Exactly solvable pieces for the spin-1 Heisenberg model on the star lattice with the short diagonals of its dodecagons, J = (1/2, 1, −1/4)

Spins 1 sit on the infinite star lattice with the short diagonals of its dodecagons. Its 2D cell has six sites (A1 to A6), and A6(0,−1) is A6 shifted by (0,−1) cells. Each cell's 21 bonds form three symmetry classes:
class 1, J₁ = 1/2: A1–A2, A1–A4, A2–A4, A3–A5, A3–A6, A5–A6 (making triangles)
class 2, J₂ = 1: A1–A6(0,−1), A2–A5(−1,0), A3–A4 (making dimers)
class 3, J₃ = −1/4: A1–A3, A1–A3(0,−1), A1–A5(−1,0), A1–A5(0,−1), A2–A3, A2–A3(−1,0), A2–A6(−1,0), A2–A6(0,−1), A4–A5, A4–A5(−1,0), A4–A6, A4–A6(0,−1) (short diagonals, making a connected net)
H = Σ J Sᵢ·Sⱼ counts each bond once, with ħ = 1. Bound the ground-state energy per site, e.

Decimal bounds are rounded outwards (lower ones down, upper ones up). Gaps and percentages come from the printed numbers.

Let cₖ be the mean of ⟨S·S⟩ over class k. The classes have 1, 1/2 and 2 bonds per site, so e = (1/2)c₁ + (1/2)c₂ − (1/2)c₃. An operator inequality on a small piece, averaged over its symmetry copies, constrains c₁, c₂ and c₃ in any state. Minimizing e under such constraints gives a lower bound. A piece's sites are numbered as listed, and a sum of spins shares its letter with its quantum number.

Single bonds allow −2 ≤ c₁, c₂, c₃ ≤ 1, so e ≥ −5/2, with the optimum c = (−2, −2, 1).

Stars.
(a) On the two-arm star {A1, A2, A6(0,−1)}, K = S₂+S₃ and T = S₁+K give S₁·K = (1/2)T(T+1) − (1/2)K(K+1) − 1, with minimum −3 at (K, T) = (2, 1) (next −2 at (1, 0), then −1 at (1, 1) and (2, 2)). Its bonds 1–2 (class 1) and 1–3 (class 2) give c₁ + c₂ ≥ −3, which the last optimum's −4 violates.
By c₃ ≤ 1 and (a), e = (1/2)(−c₃) + (1/2)(c₁ + c₂) ≥ −1/2 − 3/2 = −2, now at c = (−1, −2, 1).

Simplices.
(b) On the triangle {A1, A2, A4}, T = S₁+S₂+S₃ gives S₁·S₂ + S₁·S₃ + S₂·S₃ = (1/2)T(T+1) − 3, with minimum −3 at T = 0 (next −2 at 1, then 0 at 2). Its three bonds of class 1 give 3c₁ ≥ −3, which the last optimum's −3 just meets.
They gain nothing, as c = (−1, −2, 1) still satisfies all 4 inequalities kept for these pieces. The others aren't listed here.

Complete multipartite pieces gain nothing, as c = (−1, −2, 1) still satisfies all 8 inequalities kept for these pieces, which aren't listed here.

Pieces with weighted inner bonds.
(c) On the triangle {A1, A2, A5(−1,0)}, K = S₂+S₃ and T = S₁+K give S₁·K + 2S₂·S₃ = (1/2)T(T+1) + (1/2)K(K+1) − 5, with minimum −4 at (K, T) = (0, 1) and (1, 0) (next −3 at (1, 1), then −1 at (1, 2) and (2, 1)). Its bonds 1–2 (class 1), 2–3 (class 2) and 1–3 (class 3), counted with their weights, give c₁ + 2c₂ + c₃ ≥ −4, which the last optimum's −4 just meets.
(d) On the triangle {A1, A3(0,−1), A5(0,−1)}, K = S₂+S₃ and T = S₁+K give −2S₁·K + S₂·S₃ = −T(T+1) + (3/2)K(K+1), with minimum −3 at (K, T) = (1, 2) and (2, 3) (next −2 at (0, 1), then 1 at (1, 1)). Its bonds 2–3 (class 1) and 1–2, 1–3 (class 3), counted with their weights, give c₁ − 4c₃ ≥ −3, which the last optimum's −5 violates.
(e) On the tailed triangle {A1, A6(0,−1), A2, A4}, K = S₃+S₄, L = S₂+K and T = S₁+L give 2S₁·L + S₃·S₄ = T(T+1) − L(L+1) + (1/2)K(K+1) − 4, with minimum −7 at (K, L, T) = (1, 2, 1) and (2, 3, 2) (next −6 at (0, 1, 0)). Its bonds 1–3, 1–4, 3–4 (class 1) and 1–2 (class 2), counted with their weights, give 5c₁ + 2c₂ ≥ −7, which the last optimum's −9 violates.
By (c), (d) and (e), e = (7/30)(c₁ + 2c₂ + c₃) + (11/60)(c₁ − 4c₃) + (1/60)(5c₁ + 2c₂) ≥ −14/15 − 11/20 − 7/60 = −8/5, now at c = (−3/5, −2, 3/5).

Trial states give upper bounds.
Point the spins in a plane, with A1 at 0°, A2 at 120°, A3 at 60°, A4 at 240°, A5 at 300°, A6 at 180° in every cell. Then c₁ = cos 120°, c₂ = cos 180° and c₃ = cos 60°, so e ≤ −1.
Put A4, A5 and A6 down and A1, A2 and A3 up in every cell. Then 4 of 6, 3 of 3 and 4 of 12 bonds are antiparallel, so c = (−1/3, −1, 1/3) and e ≤ −5/6 < −0.8333.
On each antiparallel bond of class 1 or 2, with i up and j down, now apply exp(−2iθ SˣᵢSʸⱼ), and write s = sin θ, u = cos θ. These gates commute, and a partner of spin S shortens a site's mean spin by u^(2S). Summing 2S over a site's partners gives m = 4 (A1, A2, A5, A6) and 6 (A3, A4). With g = uᵐ⁻¹, a gated bond's ⟨S·S⟩ is multiplied by gᵢgⱼ + s(gᵢ + gⱼ), and any other's by u^(2S) for each partner that its ends don't share:
  c₁ = (1/3)u⁴ − (2/3)u⁸ − (2/3)su³ − (2/3)su⁵
  c₂ = −(2/3)u⁶ − (1/3)u¹⁰ − (4/3)su³ − (2/3)su⁵
  c₃ = (2/3)u⁶ − (1/3)u⁸
At s = 0.22, c ≈ (−0.5105, −1.2364, 0.3011) and e ≤ −1.0240.
Or isolate the bonds {A1, A6(0,−1)}, {A2, A5(−1,0)} and {A3, A4}, repeated in every cell. Rotation-averaged ground states make all other bonds vanish. So e ≤ (−3 × 2)/6 = −1.

Each row keeps the pieces above it, except in the last column. Gaps run from the exact fractions above to the −1.0240 of the gated state, relative to its magnitude.
pieces added | inequalities kept for these pieces (the strongest for each left side) | e ≥ | gap | e ≥ from these and single bonds
single bonds | 6 | −2.5000 | 144% | −2.5000
stars | 16 | −2.0000 | 95% | −2.0000
simplices | 4 | −2.0000 | 95% | −2.0000
complete multipartite pieces | 8 | −2.0000 | 95% | −2.5000
pieces with weighted inner bonds | 318 | −1.6000 | 56% | −1.6000
The last column also rests on:
  for simplices, e = (1/2)c₂ + (1/2)(−c₃) + (1/6)(3c₁) ≥ −1 − 1/2 − 1/2 = −2
Of the inequalities kept in all rows together, 341 aren't printed above, as no bound in the table needs them.

So −1.6000 ≤ e ≤ −1.0240. The gated state leaves slack 1.3178 in (c), 1.2851 in (d) and 1.9747 in (e). Multiplied by 7/30, 11/60 and 1/60, that is 53%, 41% and 6% of the gap of 0.5760. With e ≤ −1.0240, the inequalities above force −1.000 ≤ c₁ ≤ 0.936; c₂ ≤ −0.548; −0.238 ≤ c₃ ≤ 0.984.